Stability against breakup of charges (+4, +3, −3, −3) of masses (10, 1.5, 1, 1) in a plane

Four point charges move in a continuous plane, with H = Σ pᵢ²/2mᵢ + Σᵢ<ⱼ qᵢqⱼ/rᵢⱼ and ħ = 1. Particles 1 to 4 have charges +4, +3, −3, −3 and masses 10, 1.5, 1, 1. E is the bottom of the spectrum, at zero total momentum, with identical particles symmetric in space. Labels such as 13 name groups of particles. Is there a bound state, and by how much?

All bounds are rounded outwards (lower ones down, upper ones up), with T and the required −V rounded up. Percentages come from the printed numbers and, except the first trial function's, are rounded down.

By the HVZ theorem the continuum starts at the lowest breakup into two fragments. A trial energy proves binding only against lower bounds on those. A fragment with no attraction counts as 0, and a pair with attraction −g/r and ν = 1/mᵢ + 1/mⱼ has −2g²/ν. Triples are bounded below by a verified local energy (Barta) or by their pairs. Upper bounds come from Gaussians or from their own breakups. Rounded outwards:
13, 14: g = 12, ν = 1.1, energy [−261.82, −261.81]
23, 24: g = 9, ν = 5/3, energy −97.2
123, 124: [−262.25, −261.81], not shown to be below its pair 13
134: [−337.21, −335.43], at least 28% below its pair 13
234: [−109.41, −108.52], at least 11% below its pair 23

The breakups, up to symmetry, are:
fragments | their charges | energy
13 + 24 | +1, 0 | [−359.02, −359.01]
134 + 2 | −2, +3 | [−337.21, −335.43]
123 + 4 | +4, −3 | [−262.25, −261.81]
234 + 1 | −3, +4 | [−109.41, −108.52]
12 + 34 | +7, −6 | 0
The lowest is 13 + 24.

A first trial function is exp(−Σ aᵢⱼrᵢⱼ²), with a₁₃ = a₁₄ = 100, a₂₃ = a₂₄ = 12 and the rest zero. Its kinetic energy is Σaν ≈ (2 × 100 × 1.1 + 2 × 12 × 5/3) ≈ 260. Each ⟨1/r⟩ is √(2π/Ω), where Ω is the pair's resistance in a network of conductances aᵢⱼ: Ω₁₂ = 0.04667, Ω₁₃ = Ω₁₄ = 0.009464, Ω₂₃ = Ω₂₄ = 0.04613, Ω₃₄ = 0.01786. The potential energy is 12 × 11.60 − 24 × 25.77 − 18 × 11.67 + 9 × 18.76 ≈ −521. The total, about −261, is 27% short of −359.02.

Sums of such Gaussians, symmetrized and with every aᵢⱼ locally optimized as a random search adds terms, under a growing cap on their widths, give in ball arithmetic the upper bounds U. Margins are relative, and rounded down.
Gaussians | U | margin below −359.02 | seconds
1 | −311 | −13.4% | 0.02
3 | −371 | 3.33% | 0.08
8 | −399 | 11.1% | 0.3
20 | −408.39 | 13.7% | 1.0
60 | −409.94 | 14.1% | 2.9
200 | −410.08 | 14.2% | 13

U first passes −359.02 with three Gaussians. The system is bound, by at least 51.0. A separate splitting of H into triples gives E ≥ −465.1, so the binding energy is at most 107.

In the last trial state (⟨1/r⟩ is rounded so as to raise the energy, and ⟨r⟩ is uncertified):
pairs | qᵢqⱼ | ⟨1/r⟩ | ⟨r⟩ | ⟨r⟩ of the pair alone
12 | +12 | 12.749 | 0.113 | –
13, 14 | −12 | 33.817 | 0.0647 | 0.0458
23, 24 | −9 | 17.259 | 0.108 | 0.0926
34 | +9 | 16.572 | 0.0982 | –
Its potential energy is thus V ≤ −820.13, and its kinetic energy is found to be T ≤ 313.93/m₁ + 64.389/m₂ + 167.89/m₃ + 167.89/m₄. For other masses the same state, best dilated, gives E ≤ −V²/(4T). That proves binding if it's below each breakup whose fragments don't have opposite charges, since a 1/r tail binds any that do. For example:
change | T | E ≤ | those breakups ≥ | verdict
m₁ × 0.8 | 417.95 | −402.3 | −353.2 (13 + 24) | bound
m₁ × 1.25 | 403.83 | −416.3 | −363.9 (13 + 24) | bound
m₂ × 0.8 | 420.84 | −399.5 | −350.2 (13 + 24) | bound
m₂ × 1.25 | 401.52 | −418.7 | −367.5 (13 + 24) | bound
m₃ × 0.8 | 452.08 | −371.9 | −346.4 (14 + 23) | bound
m₃ × 1.25 | 376.53 | −446.5 | −417.2 (13 + 24) | bound
m₃ and m₄ × 0.8 | 494.05 | −340.3 | −297.9 (13 + 24) | bound
m₃ and m₄ × 1.25 | 342.95 | −490.3 | −430.5 (13 + 24) | bound
At the original masses it's enough that −V ≥ 767.43 > √(4 × 410.10 × 359.02). The repulsions add up to at most 302.2 and can only raise thresholds, so they could all be 17% stronger.